Casimir bounds for Fe₁₆ as a ring of 16

All 16 sites are Fe³⁺ (s = 5/2). H = Σ J Sᵢ·Sⱼ over 16 bonds (model values, cm⁻¹):
J = 20 on 1–2, 1–16, 2–3, 3–4, 4–5, 5–6, 6–7, 7–8, 8–9, 9–10, 10–11, 11–12, 12–13, 13–14, 14–15, 15–16
Bound E₀, the lowest of its 2.8×10¹² energies, by splitting H into solvable pieces.

Bounds, including those in the coupled state's steps, are rounded outwards (lower ones down, upper ones up). Gaps, the slack and its shares come from the printed numbers.

If H is a sum of pieces, E₀ is at least the sum of their lowest eigenvalues. S(A) sums the spins on the sites A, so S(A)² = Σ s(s+1) + 2Σ Sᵢ·Sⱼ. Two such spins of sizes a and b, coupled to c (written a ⊗ b → c), have S(A)·S(B) = [c(c+1) − a(a+1) − b(b+1)]/2. Images are under the 32 symmetries generated by (2 16)(3 15)(4 14)(5 13)(6 12)(7 11)(8 10) and (1 2 3 4 5 6 7 8 9 10 11 12 13 14 15 16).

Minimizing each bond, E₀ ≥ −16×20×(5/2)×(5/2 + 1) = −2800. That would need S₁·S(2,16) = −2×8.75 = −17.5, below its minimum −15.

A star is a site with some of its neighbours. A linear program shares the couplings among stars:
  10 S₁·S(2,16) ≥ −10×(5/2)×(5 + 1) = −150 [16 images]
Pairs in several pieces get their full J: 2×10 = 20 on 1–2 (and pairs equivalent by symmetry). So E₀ ≥ −16×150 = −2400.

Any state's mean energy bounds E₀ from above. A collinear state with 2, 4, 6, 8, 10, 12, 14, 16 down satisfies every bond and gives −16×125 = −2000. In a coupled state Sᵢ acts as gᵢS(A) (projection theorem), with g = 1 at first. Joining A to B adds the energy K times the product S(A)·S(B), where K = Σ J gᵢgⱼ over the bonds between them:
  Align S(2,16) to 5: g = 1/2.
  Align S(6,8) to 5: g = 1/2.
  Align S(9,11) to 5: g = 1/2.
  S(9,11) with S₁₀, 5 ⊗ 5/2 → 5/2: product (8.75 − 30 − 8.75)/2 = −15, K = 2×20×(1/2) = 20, energy −300; g scales by (30 − 15)/8.75 = 12/7 and −5/7.
  S(6,8) with S₇, 5 ⊗ 5/2 → 5/2: product (8.75 − 30 − 8.75)/2 = −15, K = 2×20×(1/2) = 20, energy −300; g scales by (30 − 15)/8.75 = 12/7 and −5/7.
  S(9,10,11) with S₁₃, 5/2 ⊗ 5/2 → 5: product (30 − 8.75 − 8.75)/2 = 6.25, K = 0, energy 0; g scales by 1/2 and 1/2.
  S(9,10,11,13) with S₁₂, 5 ⊗ 5/2 → 5/2: product (8.75 − 30 − 8.75)/2 = −15, K = 20×(3/7) + 20×(1/2) = 130/7, energy −1950/7; g scales by (30 − 15)/8.75 = 12/7 and −5/7.
  S₄ with S(6,7,8), 5/2 ⊗ 5/2 → 5: product (30 − 8.75 − 8.75)/2 = 6.25, K = 0, energy 0; g scales by 1/2 and 1/2.
  S(9…13) with S₁₅, 5/2 ⊗ 5/2 → 5: product (30 − 8.75 − 8.75)/2 = 6.25, K = 0, energy 0; g scales by 1/2 and 1/2.
  S₁ with S(2,16), 5/2 ⊗ 5 → 5/2: product (8.75 − 8.75 − 30)/2 = −15, K = 2×20×(1/2) = 20, energy −300; g scales by (8.75 − 15)/8.75 = −5/7 and 12/7.
  S(4,6,7,8) with S₅, 5 ⊗ 5/2 → 5/2: product (8.75 − 30 − 8.75)/2 = −15, K = 20×(1/2) + 20×(3/7) = 130/7, energy −1950/7; g scales by (30 − 15)/8.75 = 12/7 and −5/7.
  S(9…13,15) with S₁₄, 5 ⊗ 5/2 → 5/2: product (8.75 − 30 − 8.75)/2 = −15, K = 20×(3/7) + 20×(1/2) = 130/7, energy −1950/7; g scales by (30 − 15)/8.75 = 12/7 and −5/7.
  S₃ with S(9…15), 5/2 ⊗ 5/2 → 5: product (30 − 8.75 − 8.75)/2 = 6.25, K = 0, energy 0; g scales by 1/2 and 1/2.
  S(1,2,16) with S(4…8), 5/2 ⊗ 5/2 → 5: product (30 − 8.75 − 8.75)/2 = 6.25, K = 0, energy 0; g scales by 1/2 and 1/2.
  S(1,2,4…8,16) with S(3,9…15), 5 ⊗ 5 → 0: product (0 − 30 − 30)/2 = −30, K = 2×20×(3/7)×(1/2) + 20×(108/343)×(18/49) + 20×(3/7)×(3/7) > 14.558, energy < −436.7.
So E₀ ≤ −3×300 − 3×1950/7 − 436.7 < −2172.4, with S = 0.

method | certified E₀ | relative gap to −2307.0
16 bonds | ≥ −2800.0 | 21%
+ 16 stars | ≥ −2400.0 | 4.0%
+ mixtures of S(A)², S(B)², S(A)·S(B) on pairs, ≤ 6 connected sites, stars or bicliques (<0.1 s) | ≥ −2400.0 | 4.0%
SDP, ⟨O†O⟩ ≥ 0 for O linear in the spins (8 moments, <0.1 s) | ≥ −2800.1 | 21%
SDP, O quadratic (284 moments, 0.4 s) | ≥ −2315.6 | 0.37%
collinear | ≤ −2000.0 | 13%
coupled | ≤ −2172.4 | 5.8%
matrix-product state (80 multiplets kept, S = 0, 3 s) | ≤ −2307.0 | 0

Uncertified ⟨Sᵢ·Sⱼ⟩, averaged over images, in the matrix-product state (coupled state in brackets): −7.21 (−6.79) on 1–2. The last split's slack, −2307 + 2400 = 93, divides among its pieces by how far their means in that state (from unrounded correlations) exceed their minima:
piece | mean | minimum | share with images
10 S₁·S(2,16) | −144.19 | −150 | 100%